Ground-state energy of a 4:1:2 mixture of point ions with Z = 3, 4 and 12 in 3 dimensions

Classical point ions of the species P, Q and R, with charges Z = 3, 4 and 12, fill space in the proportions 4:1:2. The pair energy is Z_i Z_j/r. A rigid background of charge density −1 neutralizes them, so a formula unit takes the volume 40. Bound E₀, the infimum of the energy per formula unit P₄QR₂ over all periodic arrangements, with any cell.

Bounds are rounded outwards (lower ones down, upper ones up). Gaps and other differences come from the printed bounds.

Spread each charge over a ball of radius a. That can only lower the repulsions, and the smeared system's field energy is nonnegative. Undoing the self-energy and the change in the background's attraction leaves −3Z²/(5a) − 2πZa²/5 per particle (Onsager, Lieb and Narnhofer). With one radius for all, the best volume is ΣZ²/ΣZ = 340/40, so a = 1.266 and E₀ ≥ −241.71 (bounds use the unrounded a). It's better to let each cover just the background that it neutralizes, which gives −0.9Z²/a:
species | a | bound per particle | number
P | 0.89470 | −9.05332 | 4
Q | 0.98475 | −14.62308 | 1
R | 1.4202 | −91.25167 | 2
The sum is E₀ ≥ −233.340.

Neutral crystals can coexist as thick slabs, and their energies add. The table gives Ewald energies per particle. It has the pure crystals and the best compounds tried (overall or for this composition), whose free parameters are tuned within a range.
formula | structure type | if unmixed | change | value, at most
P | bcc | – | – | −9.01236
Q | bcc | – | – | −14.55693
R | bcc | – | – | −90.83892
PQ | CsCl | −11.78465 | −0.00078 | −11.78543
PQ₂ | MoSi₂ (c/a = 3.13) | −12.70874 | −0.00019 | −12.70893
P₂Q | MoSi₂ (c/a = 3.07) | −10.86055 | −0.00028 | −10.86083
P₂R | AlB₂ (c/a = 1.06) | −36.28788 | −0.084 | −36.37232
P₅R | CaCu₅ (c/a = 0.72) | −22.65012 | −0.026 | −22.67646
Q₅R | CaCu₅ (c/a = 0.71) | −27.27060 | −0.021 | −27.29172
P₁₃R | NaZn₁₃ | −14.85711 | −0.030 | −14.88694
The lowest combination with the right composition is Q + 2 P₂R, with E ≤ −232.790. Here P₂R is P6/mmm with a = 2.697 and c/a = 1.059, R at (0, 0, 0), P at (1/3, 2/3, 1/2). This state is 0.550 above the better smearing bound. Overlaps account (from unrounded values) for 4.8% (P–P), 13.3% (P–R), 3.9% (Q–Q) and 1.1% (R–R), and field energy for the rest.

More generally, replace each pair energy by a smooth h_ij(r) that is no larger. If the matrix of Fourier transforms ĥ_ij(k) is positive semidefinite, the sum of h over all pairs and self-pairs is a sum of squares over k, so keeping k = 0 alone gives E₀ ≥ [Σ n_i n_j ∫(h_ij − v_ij)/40 − Σ n_i h_ii(0)]/2, where n = 4, 1, 2 and v_ij is the true pair energy. A semidefinite program takes h_ij as a Gaussian-smoothed pair energy plus a polynomial in r² times a Gaussian, and interval arithmetic verifies it. Its dual is the relaxed optimum, a set of neighbour shells (uncertified, and counted only above 0.02 neighbours) that no crystal need have. The uniform balls aren't among these functions, which is why a low degree can do worse. The table has the nearest shell of the pairs with R. Gaps are relative to the size of the upper bound.
method | R around P | R around Q | R around R | lower bound | gap | seconds (per Gaussian width)
one radius | – | – | – | −241.71 | 3.8% | –
own radii | – | – | – | −233.340 | 0.24% | –
degree 3 | 4.11 at 2.21 | 5.73 at 2.31 | 9.95 at 2.70 | −234.28 | 0.64% | 1.5
degree 7 | 5.47 at 2.15 | 6.66 at 2.24 | 6.49 at 2.68 | −233.176 | 0.17% | 2.5
degree 15 | 5.41 at 2.14 | 5.9 at 2.23 | 5.77 at 2.65 | −233.016 | 0.097% | 4.1
degree 25 | 5.4 at 2.14 | 5.86 at 2.23 | 5.79 at 2.65 | −233.015 | 0.097% | 8.1
So −233.015 ≤ E₀ ≤ −232.790. For comparison, Q has 8 Q around Q at 1.73; P₂R has 3 P around P at 1.56, 6 R around P at 2.11 and 6 R around R at 2.70.

Do the species mix? For one species with Z = 1 at density 1, the same method proves an energy ε of at least −1.448107 per particle. By scaling, a fully separated state, whatever its crystals, has E ≥ Σ n Z^(5/3) ε ≥ −232.908, and the pure crystals above give E ≤ −232.284. No trial state here is below −232.908, so the bounds only show that mixing saves at most 0.731 per formula unit.